Bound states of a network with five attractive vertices and four leads

The wires are AB, DE, EG, GH, GI, HJ of length 1; AC, BD, CF, HI of length 2. Half-infinite leads start at B, D, F and J. A continuous ψ has the energy ∫ψ′² + Σαψ(vertex)², with α = −3 at A and D; α = −2 at C, E and H; α = 0 at G; α = 2 at B, F, I and J. Count the levels λ = −κ² below the continuum, and bound them.

Bounds on λ and κ are rounded outwards (lower ones down, upper ones up), and for the supersolution κ coth κℓ is rounded down and κ/sinh κℓ up. Percentages and factors come from the printed bounds, and are rounded up.

For given vertex values, named after the vertices, the least energy is approached with ψ linear on the wires and nearly constant on the leads:

−3A²/2 + 7B²/2 − C² − 3D²/2 + 5F²/2 + 3G² + H²/2 + 7I²/2 + 3J² − 2AB − AC − BD − CF − 2DE − 2EG − 2GH − 2GI − HI − 2HJ
= (5/2)(F − C/5)² − (11/10)(C + 5A/11)² − (14/11)(A + 11B/14)² + (30/7)(B − 7D/60)² − (187/120)(D + 120E/187)² + (120/187)(E − 187G/120)² + 3(J − H/3)² + (173/120)(G − 120H/173 − 120I/173)² − (547/1038)(H + 1239I/547)² + (3014/547)I².

With four negative squares, there are exactly four negative levels.

Cutting every wire at its midpoint lowers all levels, and forcing ψ = 0 at a vertex's neighbours raises the lowest. Either way, each attractive vertex is left at the centre of a star, whose κ solves one equation.

vertex | cut star | pinned star
A | κ[tanh(κ/2) + tanh(κ)] = 3, κ ≤ 1.803 | κ[coth(κ) + coth(2κ)] = 3, κ ≥ 1.4
C | κ[2 tanh(κ)] = 2, κ ≤ 1.2 | κ[2 coth(2κ)] = 2, κ ≥ 0.957
D | κ[1 + tanh(κ/2) + tanh(κ)] = 3, κ ≤ 1.249 | κ[1 + coth(κ) + coth(2κ)] = 3, κ ≥ 0.854
E | κ[2 tanh(κ/2)] = 2, κ ≤ 1.544 | unbound: Σ1/ℓ = 2 ≥ 2
H | κ[2 tanh(κ/2) + tanh(κ)] = 2, κ ≤ 1.107 | unbound: Σ1/ℓ = 5/2 ≥ 2

So −3.26 ≤ λ₁ ≤ −1.96.

For given vertex values, the least energy plus κ²∫ψ² is a quadratic form. Its matrix Q has the diagonal α + κ×(leads) + Σκ coth κℓ and the off-diagonals −κ/sinh κℓ. At κ = 1.47, (κ coth κℓ, κ/sinh κℓ) is (1.634, 0.714) for ℓ = 1; (1.478, 0.156) for ℓ = 2. Rounded down and applied to (51, 6, 9, 2, 2, 1, 1, 1, 1, 1), Q gives

A: 0.112×51 − 0.714×6 − 0.156×9 = 0.024
B: 6.582×6 − 0.714×51 − 0.156×2 = 2.766
C: 0.956×9 − 0.156×(51 + 1) = 0.492
D: 1.582×2 − 0.156×6 − 0.714×2 = 0.8
E: 1.268×2 − 0.714×(2 + 1) = 0.394
F: 4.948×1 − 0.156×9 = 3.544
G: 4.902×1 − 0.714×(2 + 1 + 1) = 2.046
H: 2.746×1 − 0.714×(1 + 1) − 0.156×1 = 1.162
I: 5.112×1 − 0.714×1 − 0.156×1 = 4.242
J: 5.104×1 − 0.714×1 = 4.39

Such a positive vector with no negative row (a supersolution) makes Q positive semidefinite, so λ₁ ≥ −2.1609. In general Q has one negative pivot for each level below −κ². Take the pivots from A to J.

At κ = 1.466 they are 0.105, 1.72, 0.059, 1.40, 0.897, 4.46, 4.32, 2.62, 4.96, 4.90, and at 1.465 the negative one is C's −0.0084, so −2.1492 ≤ λ₁ ≤ −2.1462.
At κ = 1.207 they are −0.329, 7.79, 0.562, 0.871, 0.167, 4.35, 0.558, 0.988, 1.71, 3.33, and at 1.206 the negative ones are A's −0.33 and I's −0.12, so −1.4569 ≤ λ₂ ≤ −1.4544.
At κ = 0.914 they are −0.773, 6.13, 0.024, 0.114, −6.17, 0.065, 3.09, 1.24, 3.74, 3.53, and at 0.913 the negative ones are A's −0.77, E's −6.4 and F's −0.23, so −0.8354 ≤ λ₃ ≤ −0.8335.
At κ = 0.493 they are −1.27, 4.95, −0.572, −0.810, 1.30, 3.46, 2.53, 0.447, 1.96, 0.030, and at 0.492 the negative ones are A's −1.3, C's −0.57, D's −0.81 and J's −0.0025, so −0.24305 ≤ λ₄ ≤ −0.24206.

Against those upper bounds, κ² of the deepest cut stars overstates the binding energies by at most 52%, 64%, 88% and a factor of 6.0, and the supersolution, with κ set just above the numerical ground state's, overstates the first by at most 0.69%.